Building the Kantorovich potential of four electrons on 8 sites of a triangular lattice

A finite lattice model has four electrons, at most one per site. Along two unit vectors at 60°, the sites are A (1,0), B (2,0), C (0,1), D (1,1), E (2,1), F (0,2), G (1,2), H (2,2):

   A B
  C D E
   F G H

The softened Coulomb pair energy 300/√(r² + 4) is rounded to w = 134, 113, 106, 90 at squared distances r² = 1, 3, 4, 7. The mean occupations are ρ = A 0.5, B 0.75, C 0.75, D 0.6, E 0.3, F 0.2, G 0.3, H 0.6. A plan is a mixture of configurations (lists of occupied sites) with these means, and V is the least mean repulsion of any plan. No quantum state with these occupations has less.

The pair energies are
    B   C   D   E   F   G   H
A 134 134 134 113 113 106  90
B     113 134 134 106 113 106
C         134 106 134 113  90
D             134 134 134 113
E                 113 134 134
F                     134 106
G                         134

Given any potential u on the sites, call a configuration's repulsion minus its sum of u its net energy. If c is the lowest of the 70 net energies, averaging gives V ≥ c + Σ u_i ρ_i. Start from the Hartree potential Σ_{j≠i} w_ij ρ_j, rounded: u = A 424, B 391, C 379, D 443, E 460, F 455, G 450, H 361. The lowest is AEFG, with c = 713 − 424 − 460 − 455 − 450 = −1076, so V ≥ −1076 + 1635.9 = 559.9.

If every lowest configuration has at most k electrons in a set S, but ρ(S) > k, raising u on S by δ gains δ(ρ(S) − k), until a fuller configuration ties. Each step scans many sets for an S with a large gain. It lists the configurations that are lowest, then one that ties with them soonest and its present net energy. A site written twice counts double, and is raised by 2δ.
1. S = BCH has ρ = 2.1 but gets none from AEFG. AEFH has 1 there, at 669 − 424 − 460 − 455 − 361 = −1031, so δ = 45. Now u = (424, 436, 424, 443, 460, 455, 450, 406), c = −1076, V ≥ 654.4.
2. S = D has ρ = 0.6 but gets none from AEFG, AEFH. ADEF has 1 there, at 741 − 424 − 443 − 460 − 455 = −1041, so δ = 35. Now u = (424, 436, 424, 478, 460, 455, 450, 406), c = −1076, V ≥ 675.4.
3. S = ABCDEGH has ρ = 3.8 but gets 3 from ADEF, AEFG, AEFH, BDFH. ADEG has 4 there, at 755 − 424 − 478 − 460 − 450 = −1057, so δ = 19. Now u = (443, 455, 443, 497, 479, 455, 469, 425), c = −1133, V ≥ 690.6.
4. S = AB has ρ = 1.25 but gets at most 1 from ADEF, ADEG, AEFG, AEFH, BCEG, BDFH, CDEG, CDEH. ABFH has 2 there, at 655 − 443 − 455 − 455 − 425 = −1123, so δ = 10. Now u = (453, 465, 443, 497, 479, 455, 469, 425), c = −1143, V ≥ 693.1.
5. S = ABCD has ρ = 2.6 but gets at most 2 from ABFH, ADEF, ADEG, AEFG, AEFH, BCEG, BDFH. BCDH has 3 there, at 690 − 465 − 443 − 497 − 425 = −1140, so δ = 3. Now u = (456, 468, 446, 500, 479, 455, 469, 425), c = −1149, V ≥ 694.9.
6. S = AC has ρ = 1.25 but gets at most 1 from ABFH, ADEF, ADEG, BCDH, BCEG, BDFH. ACEG has 2 there, at 706 − 456 − 446 − 479 − 469 = −1144, so δ = 5. Now u = (461, 468, 451, 500, 479, 455, 469, 425), c = −1154, V ≥ 696.15.
7. S = ABCDFG has ρ = 3.1 but gets 3 from ABFH, ACEG, ADEF, ADEG, BCDH, BCEG. ABFG has 4 there, at 706 − 461 − 468 − 455 − 469 = −1147, so δ = 7. Now u = (468, 475, 458, 507, 479, 462, 476, 425), c = −1175, V ≥ 696.85.
8. S = AABBCDE has ρ = 4.15 but gets 4 from ABFG, ABFH, ACEG, ADEF, ADEG, BCDG, BCDH, BCEG. ABDG has 5 there, at 755 − 468 − 475 − 507 − 476 = −1171, so δ = 4. Now u = (476, 483, 462, 511, 483, 462, 476, 425), c = −1191, V ≥ 697.45.
9. S = AABCCDF has ρ = 4.05 but gets at most 4 from ABDG, ABEF, ABFG, ABFH, ACEG, ADEF, ADEG, BCDG, BCDH, BCEG. ABCG has 5 there, at 713 − 476 − 483 − 462 − 476 = −1184, so δ = 7. Now u = (490, 490, 476, 518, 483, 469, 476, 425), c = −1219, V ≥ 697.8.

The lowest configurations can now be mixed into ρ, and such a plan attains the bound:
probability | configuration | repulsion | sum of u
0.5 | BCDH | 113 + 134 + 106 + 134 + 90 + 113 = 690 | 1909
0.2 | ACEG | 134 + 113 + 106 + 106 + 113 + 134 = 706 | 1925
0.1 | ABFH | 134 + 113 + 90 + 106 + 106 + 106 = 655 | 1874
0.05 | ABCG | 134 + 134 + 106 + 113 + 113 + 113 = 713 | 1932
0.05 | ABDG | 134 + 134 + 106 + 134 + 113 + 134 = 755 | 1974
0.05 | ABEF | 134 + 113 + 113 + 134 + 106 + 113 = 713 | 1932
0.05 | ADEF | 134 + 113 + 113 + 134 + 134 + 113 = 741 | 1960
Hence V = 0.5·690 + 0.2·706 + 0.1·655 + 0.05·713 + 0.05·755 + 0.05·713 + 0.05·741 = 697.8, which is 120.1 below the mean field, Σ_{i<j} w_ij ρ_i ρ_j ≈ 817.9. Relative to that 120.1, the gap was 115% initially, 19% after step 2, 2.4% after step 5, 0.79% after step 7 and 0.29% after step 8.